Umbrella motion of dichlorofluoroamine

Let x measure the pyramidal distortion at N in dichlorofluoroamine (SMILES FN(Cl)Cl), as mass-weighted distance from planarity along a relaxed path, in units of 2.3 √u Å. In cm⁻¹, on the whole line,

H = −3.19 d²/dx² + V, V = −21080x² + 9600x⁴.

V was fitted to MP2/def2-TZVPP energies for |x| ≤ 1.2 (rms error 500 cm⁻¹); the rounded numbers define H. Bound the lowest even and odd levels, E₀ and E₁, and their difference δ. All claims are about this model, not about experiment.

Bounds, including derived ones and any figure marked "at most", are rounded outwards (lower ones down, upper ones up). Ratios and the percentage come from the printed numbers.

V has minima of −11572.0 at x = ±1.048, with harmonic quantum 733.5. A tangent to V as a function of x² is an oscillator that lies under it:

V ≈ −11572.7 + 0.64x² + 9600(x² − 1.09795)².

Dropping the last term gives E₀ ≥ −11572, from −11572.7 + √(3.19·0.64). That falls short of the best upper bound below by 100% of the zero-point energy, 365.2. The tangent at x² = 1.0982 gives E₁ ≥ −11566, from −11578.0 + 3√(3.19·5.44).

Bazley and Fox keep part of what was dropped: R² ≥ RPR for any projector P. For that take

V = −24576 + 9640x² + 9600(x² − 1.6)².

Its oscillator has states |n⟩ at −24576 + 175.361(2n + 1), and R = x² − 1.6 has ⟨n|R|n⟩ = 0.009096(2n + 1) − 1.6 and ⟨n + 2|R|n⟩ = 0.009096√((n + 1)(n + 2)). The rest of V is 9600R². With P on the first N states of a given parity, only finitely many levels move. For N = 1, R|0⟩ = −1.591|0⟩ + 0.01286|2⟩, so the even block is

[−103, −196; −196, −23698],

with lowest eigenvalue at least −23700; the first unmoved even level is −23000. The smaller of the two bounds E₀, and is still below the tangent bound. Upper ends in the table are Ritz values in the same N + 1 states.

The width, and δ, are taken from the bounds on E₀ and E₁ before rounding.

N | E₀ | width of E₀ | δ | time
1 | [−23700, −729] | 23000 | ≤ 23000 | 10 ms
15 | [−13936, −10681] | 3300 | ≤ 3200 | 20 ms
30 | [−11206.77831, −11206.77829] | 5.9×10⁻⁷ | ≤ 6.0×10⁻⁷ | 50 ms
45 | [−11206.77830, −11206.77829] | 4.2×10⁻¹⁷ | ≤ 4.4×10⁻¹⁷ | 80 ms
60 | [−11206.77830, −11206.77829] | 9.7×10⁻²⁷ | ≤ 1.0×10⁻²⁶ | 100 ms
75 | [−11206.77830, −11206.77829] | 2.5×10⁻³⁶ | [5.2472×10⁻³³, 5.2528×10⁻³³] | 200 ms
90 | [−11206.77830, −11206.77829] | 2.0×10⁻⁴¹ | [5.24994×10⁻³³, 5.24995×10⁻³³] | 300 ms

The two brackets separate at N = 75. At N = 15 the lower bound on E₀ is off by at most 2800 and the upper one by at most 530. The last row also gives E₂ in [−10482.216, −10482.215] and E₃ in [−10482.216, −10482.215]. Since E₀ < V(0) = 0, the ground state of dichlorofluoroamine dips at planarity; the higher eigenvalues of the last row's matrices show that exactly 38 levels lie below the barrier. The splitting is 1.5738×10⁻²² to 1.5739×10⁻²² Hz. The semiclassical estimate 733.5·exp(−79.833)/√(eπ) = 5.35×10⁻³³, with the barrier integral at the harmonic level, is 1.02 times δ.

With the same V and other masses, and R chosen afresh for each:

change | kinetic coefficient | N | E₀ | δ | lower end/5.24994×10⁻³³
half the mass | 6.38 | 63 | [−11056.4, −11056.3] | [3.1387×10⁻²², 3.1388×10⁻²²] | 5.98×10¹⁰
a quarter of the mass | 12.76 | 48 | [−10844.6, −10844.5] | [1.3722×10⁻¹⁴, 1.3723×10⁻¹⁴] | 2.61×10¹⁸

Gaps and ratios use the printed bounds unless stated. Intermediate decimals and uncertified values are each rounded from full precision. The final bounds are the row N = 90, and the worked block is the row N = 1.